The best order of 4 unequal ions on a ring

4 classical particles move on a circle of radius 1: 2 of kind A (charge q = 2), 1 of kind B (charge q = 6) and 1 of kind C (charge q = 9). A pair at chord distance r adds qq′/r. Find the order in the ground state, and enclose its energy E₀.

Bounds, including the cost of other orders, are rounded outwards (lower ones down, upper ones up), and the closest rival's energy down and its slack up. Percentages come from the printed bounds.

Clusters first. Each pair is best off diametrically opposite, which gives AA 1 × 2, AB 2 × 6, AC 2 × 9, BC 1 × 27. So E₀ ≥ 59. The sum of a triple's three such pair energies has the minimum (certified as below) AAB 15.816 (×1), AAC 22.265 (×1), ABC 46.755 (×2). Each pair lies in 2 triples, and dividing the total by 2 gives E₀ ≥ 65.79.

In a fixed cyclic order a pair's angle θ stays between 0 and 2π, and with r = 2 sin(θ/2) its energy has a second derivative of at least (1/8)qq′. Under shifts δ with Σqδ = 0, the pairs' Taylor terms ½ × (1/8)qq′(δ − δ′)² add up to (19/16)Σqδ², as Σq = 19. So trial angles with net torques G (per radian) bound their whole order by E ≥ E_trial − Σ (4/19)G²/q. Take ABAC at 0, 83, 165, 263 degrees. For each later particle, a row gives the distance, the pair energy and the torque on that particle, each calculated from the angles.
A₁ | 1.325, 9.055, 5.117 | 1.983, 2.0173, 0.133 | 1.498, 12.0167, −5.316
B₂ | 1.312, 9.1455, 5.26 | 2, 27, 0
A₃ | 1.509, 11.9251, 5.183
particle | G | slack
A₁ | 0.066 | 0.000459
B₂ | −0.143 | 0.000718
A₃ | 0.21 | 0.00464
C₄ | −0.133 | 0.000414
The rows' pair energies sum to 23.089 + 36.1455 + 11.9251. The minimum for ABAC is therefore in [71.1533, 71.1596].

trial for ABAC | lower | upper | gap/E₀
equal spacing | 70.47 | 71.43 | 1.3%
equilibrium rounded to 5° | 71.05 | 71.19 | 0.20%
equilibrium rounded to 1° | 71.1533 | 71.1596 | 0.0089%
equilibrium rounded to 0.1° | 71.158037 | 71.158090 | 7.4×10⁻⁵%
Measured from the final upper bound, the cluster bounds leave 17% and 7.5%.

The closest rival, AABC, taken at 0, 55, 135, 265, has the torques 0.088, −0.154, −0.039, 0.105, so it can't go below its energy less its slack, 71.475 − 0.004 = 71.471. Certifying all 2 orders (up to rotation and reflection) at their equilibria, in interval arithmetic, took under 0.01 s.
rank | order | spacings, each to the nearest degree | E, at least
1 | ABAC | 83, 83, 97, 97 | 71.158077
2 | AABC | 54, 80, 130, 95 | 71.474
The first equilibrium's energy is at most 71.158078. So 71.158077 ≤ E₀ ≤ 71.158078, and the ground state is ABAC. Any inequivalent order costs at least 0.31 more, about 0.44% of E₀.